Testing a local energy checked on a grid for a cosh-type well in three-dimensional hyperbolic space

(a) A particle in three-dimensional hyperbolic space of curvature −1 has H = −∇² + V with V = 9 cosh⁴r + (1/4) cosh²r (ħ²/2m = 1), where r is the distance from a fixed point. E₀ is its lowest energy. The ground state has no node, so work among radial states. Here ∇²ψ = ψ″ + 2ψ′ coth r, with weight sinh²r. Put y = sech²r ∈ (0, 1], so that y′ = −2y tanh r, tanh²r = 1 − y and V = 9/y² + 1/(4y). Let C be the least value of Hξ/ξ at y = 1/4, 1/2 and 1, where ξ > 0 has −ξ′/ξ = (8 − 1/y) tanh r. Prove or refute the claim E₀ ≥ C.
(b) As in (a), with V = 9 cosh⁴r + 2 cosh²r (which becomes 9/y² + 2/y) and −ξ′/ξ = 7 tanh r.
(c) As in (a), with V = 9 cosh⁴r + 4 cosh²r (which becomes 9/y² + 4/y) and −ξ′/ξ = (10 − 2/y) tanh r.

Bounds are rounded outwards (lower ones down, upper ones up). Gaps and percentages come from the rounded numbers as printed.

(a) The local energy is 9/y² + 1/(4y) + (−4/y + 17 + 8y) − (1/y² − 17/y + 80 − 64y) = 8/y² + 53/(4y) − 63 + 72y, with the values
  y = 1/4: 128 + 53 − 63 + 18 = 136
  y = 1/2: 32 + 53/2 − 63 + 36 = 63/2
  y = 1: 8 + 53/4 − 63 + 72 = 121/4
so C = 121/4 = 30.25. But at y = 2/3 it is 18 + 159/8 − 63 + 48 = 183/8, which is lower, so Barta's inequality with ξ does not give C.

The state ψ = (sech r)^a has ⟨yⁿ⁺¹⟩/⟨yⁿ⟩ = 2(a + n − 1)/(2a + 2n + 1), and kinetic energy 3a²/(2a + 1). So ⟨H⟩ = 3a²/(2a + 1) + 9(2a − 1)(2a − 3)/(4(a − 3)(a − 2)) + (2a − 1)/(8(a − 2)), which has a minimum near a = 7.44, and a = 7 gives E₀ ≤ 49/5 + 1287/80 + 13/40 = 2097/80 < 26.22. That is less than C, so the claim is false.

A valid lower bound. For real W(r), integrating ‖ψ′ + Wψ‖² by parts gives H = A†A + U, with A = d/dr + W and U = V + div W − W², where div W = W′ + 2W coth r. As A†A ≥ 0, E₀ ≥ inf U, and a number lies under U if the difference can be written with no negative term. With W = (a/y + b) tanh r, U = (9 − a²)/y² + (a² − 2ab + 4a + 1/4)/y + 2ab − b² − a + 2b + (b² + b)y, and inf U is largest near a = 3.00 and b = 2.59. For W = (3/y + 5/2) tanh r,
  div W = 12/y + 2 + 5y/2 and W² = 9/y² + 6/y − 35/4 − 25y/4
  U = 25/(4y) + 43/4 + 35y/4
  y(U − 51/2) = 25/4 − 59y/4 + 35y²/4 = (35/4)(y − 59/70)² + 19/560 ≥ 0
so E₀ ≥ 51/2 = 25.5.

So 25.50 ≤ E₀ ≤ 26.22, a gap of 4.3% of the zero-point energy (16.6). Numerically (uncertified) E₀ ≈ 25.808. On the same scale the lower bound misses it by 1.9%, and the upper by 2.5%. C = 30.25 lies above the numerical E₀ by 27% of that scale.

(b) The local energy is 9/y² + 2/y + (14 + 7y) − (49 − 49y) = 9/y² + 2/y − 35 + 56y, with the values
  y = 1/4: 144 + 8 − 35 + 14 = 131
  y = 1/2: 36 + 4 − 35 + 28 = 33
  y = 1: 9 + 2 − 35 + 56 = 32
so C = 32. But at y = 2/3 it is 81/4 + 3 − 35 + 112/3 = 307/12, which is lower, so Barta's inequality with ξ does not give C.

The state ψ = (sech r)^a has ⟨yⁿ⁺¹⟩/⟨yⁿ⟩ = 2(a + n − 1)/(2a + 2n + 1), and kinetic energy 3a²/(2a + 1). So ⟨H⟩ = 3a²/(2a + 1) + 9(2a − 1)(2a − 3)/(4(a − 3)(a − 2)) + (2a − 1)/(a − 2), which has a minimum near a = 7.57, and a = 8 gives E₀ ≤ 192/17 + 117/8 + 5/2 = 3865/136 < 28.420. That is less than C, so the claim is false.

A valid lower bound. With W = (a/y + b + ky) tanh r, U = (9 − a²)/y² + (a² − 2ab + 4a + 2)/y + 2ab − 2ak − b² − a + 2b + (2ak + b² − 2bk + b)y + (2bk − k² + 3k)y² + k²y³, and inf U is largest near a = 3.00, b = 3.34 and k = −0.668. For W = (3/y + 67/20 − 27y/40) tanh r,
  div W = 12/y + 37/10 + 67y/20 − 81y²/40 and W² = 9/y² + 111/(10y) − 5171/400 − 2339y/200 + 1593y²/320 − 729y³/1600
  U = 29/(10y) + 6651/400 + 3009y/200 − 2241y²/320 + 729y³/1600
  y(U − 1121/40) = 29/10 − 4559y/400 + 3009y²/200 − 2241y³/320 + 729y⁴/1600 = (1 − y)[(y − 2/3)²(3879/1600 − 729y/1600) + (225/64)(y − 18/25)²] ≥ 0
so E₀ ≥ 1121/40 = 28.025.

So 28.025 ≤ E₀ ≤ 28.420, a gap of 2.3% of the zero-point energy (17.1). Numerically (uncertified) E₀ ≈ 28.0539. On the same scale the lower bound misses it by 0.17%, and the upper by 2.1%. C = 32 lies above the numerical E₀ by 23% of that scale.

(c) The local energy is 9/y² + 4/y + (−8/y + 22 + 10y) − (4/y² − 44/y + 140 − 100y) = 5/y² + 40/y − 118 + 110y, with the values
  y = 1/4: 80 + 160 − 118 + 55/2 = 299/2
  y = 1/2: 20 + 80 − 118 + 55 = 37
  y = 1: 5 + 40 − 118 + 110 = 37
so C = 37. But at y = 2/3 it is 45/4 + 60 − 118 + 220/3 = 319/12, which is lower, so Barta's inequality with ξ does not give C.

The state ψ = (sech r)^a has ⟨yⁿ⁺¹⟩/⟨yⁿ⟩ = 2(a + n − 1)/(2a + 2n + 1), and kinetic energy 3a²/(2a + 1). So ⟨H⟩ = 3a²/(2a + 1) + 9(2a − 1)(2a − 3)/(4(a − 3)(a − 2)) + 2(2a − 1)/(a − 2), which has a minimum near a = 7.72, and a = 8 gives E₀ ≤ 192/17 + 117/8 + 5 = 4205/136 < 30.92. That is less than C, so the claim is false.

A valid lower bound. With W = (a/y + b) tanh r, U = (9 − a²)/y² + (a² − 2ab + 4a + 4)/y + 2ab − b² − a + 2b + (b² + b)y, and inf U is largest near a = 3.00 and b = 2.95. For W = (3/y + 3) tanh r,
  div W = 12/y + 3 + 3y and W² = 9/y² + 9/y − 9 − 9y
  U = 7/y + 12 + 12y
  y(U − 758/25) = 7 − 458y/25 + 12y² = 12(y − 229/300)² + 59/7500 ≥ 0
so E₀ ≥ 758/25 = 30.32.

So 30.32 ≤ E₀ ≤ 30.92, a gap of 3.4% of the zero-point energy (17.6). Numerically (uncertified) E₀ ≈ 30.605. On the same scale the lower bound misses it by 1.6%, and the upper by 1.8%. C = 37 lies above the numerical E₀ by 36% of that scale.